Counting the levels of NB¹¹⁺ under −4.5 at R = 2

An electron in ℝ³ has H = −½Δ − 7/r_A − 5/r_B in atomic units, with A and B fixed 2 apart. How many states, not counting spin, lie below E = −4.5?

Intervals for energies are rounded outwards (lower ends down, upper ends up). The percentage comes from the printed numbers.

The united atom, of charge 12, has n < 4 there, or 1 + 4 + 9 = 14 states. The classical phase space holds 16.0. None of this is a proof.

With ξ = (r_A+r_B)/2, η = (r_B−r_A)/2 and axial angular momentum ±m, 2r_Ar_B(H + 4.5) splits into
X = −∂(ξ²−1)∂ + m²/(ξ²−1) + 9(ξ²−1) − 24ξ and Y = −∂(1−η²)∂ + m²/(1−η²) + 9(1−η²) − 4η.
Its positive prefactor keeps the number of negative directions, so each pair of eigenvalues with αᵢ + βⱼ < 0 is one level under −4.5, whose united-atom name has l = j+m and n = i+l+1. On Laguerre and Legendre series X and Y are diagonal plus squares. Dropping all squares gives αᵢ ≥ 6(2i+m+1) − m²/4 − 36 and βⱼ ≥ l(l+1) − 4. Keeping the squares among the first N and L coefficients raises these floors, and setting the other coefficients to zero gives ceilings. That brackets the number of levels at each m:
N | L | m=0 | m=1 | m=2 | m≥3 | states | time
0 | 0 | 0–14 | 0–8 | 0–4 | 0–1 | 0–40 | 1 ms
2 | 3 | 6–11 | 3–5 | 1–2 | 0 | 14–25 | 6 ms
3 | 5 | 7–8 | 4 | 1 | 0 | 17–18 | 6 ms
4 | 7 | 7 | 4 | 1 | 0 | 17 | 7 ms

Here are the eigenvalues, each certified to a unit in its last place, and the last β with which each α has a negative sum. All of them grow with m, so the first empty m ends the list.
m = 0: α = −22.1, −13.2, −0.3, …; β = 1.7, 7.8, 10.9, 16.8, 24.7, …. −22.1 pairs up to 16.8 (1sσ to 4fσ); −13.2 pairs up to 10.9 (2sσ to 4dσ).
m = 1: α = −19.1, −7.7, 6.8, …; β = 7.2, 11.8, 17.1, 24.9, …. −19.1 pairs up to 17.1 (2pπ to 4fπ); −7.7 pairs up to 7.2 (3pπ).
m = 2: α = −15.7, −2.3, …; β = 12.9, 18.1, …. −15.7 pairs up to 12.9 (3dδ).
m = 3: α = −12.0, …; β = 19.6, …. No sum is negative.
That makes exactly 7 + 2×(4 + 1) = 17 states.

Compared with the united atom, 4fπ, 4dσ and 4fσ have sunk below −4.5 while 3sσ has risen above −4.5. As 17 > 14, merging the nuclei, which does bound the ground state from below, fails for excited ones. The last level in is 3pπ, in [−4.591, −4.590], and the first out is 3sσ, in [−4.275, −4.274]. Phase space was 5.9% too low.

At R = 1, X's last terms become 2.25(ξ²−1) − 12ξ, and Y's 2.25(1−η²) − 2η.
m = 0: α = −14.8, −9.5, −2.6, 6.9, …; β = 0.6, 3.4, 7.2, 13.2, 21.1, …. −14.8 pairs up to 13.2 (1sσ to 4fσ); −9.5 pairs up to 7.2 (2sσ to 4dσ); −2.6 pairs up to 0.6 (3sσ).
m = 1: α = −14.23, −7.18, 1.41, …; β = 3.53, 7.36, 13.24, 21.20, …. −14.23 pairs up to 13.24 (2pπ to 4fπ); −7.18 pairs up to 3.53 (3pπ).
m = 2: α = −13.2, −4.8, …; β = 7.8, 13.5, …. −13.2 pairs up to 7.8 (3dδ).
m = 3: α = −12.0, …; β = 13.9, …. No sum is negative.
That makes exactly 8 + 2×(4 + 1) = 18 states. From R = 2, the list gains 3sσ.

At R = 4, X's last terms become 36(ξ²−1) − 48ξ, and Y's 36(1−η²) − 8η.
m = 0: α = −39.4, −19.2, 5.3, …; β = 3.7, 18.2, 24.6, 34.6, 40.1, …. −39.4 pairs up to 34.6 (1sσ to 4fσ); −19.2 pairs up to 18.2 (2sσ, 3pσ).
m = 1: α = −30.5, −7.9, …; β = 15.3, 28.1, 33.3, …. −30.5 pairs up to 28.1 (2pπ, 3dπ).
m = 2: α = −21.4, …; β = 26.9, …. No sum is negative.
That makes exactly 6 + 2×(2) = 10 states. From R = 2, the list loses 3dδ, 3pπ, 4fπ and 4dσ.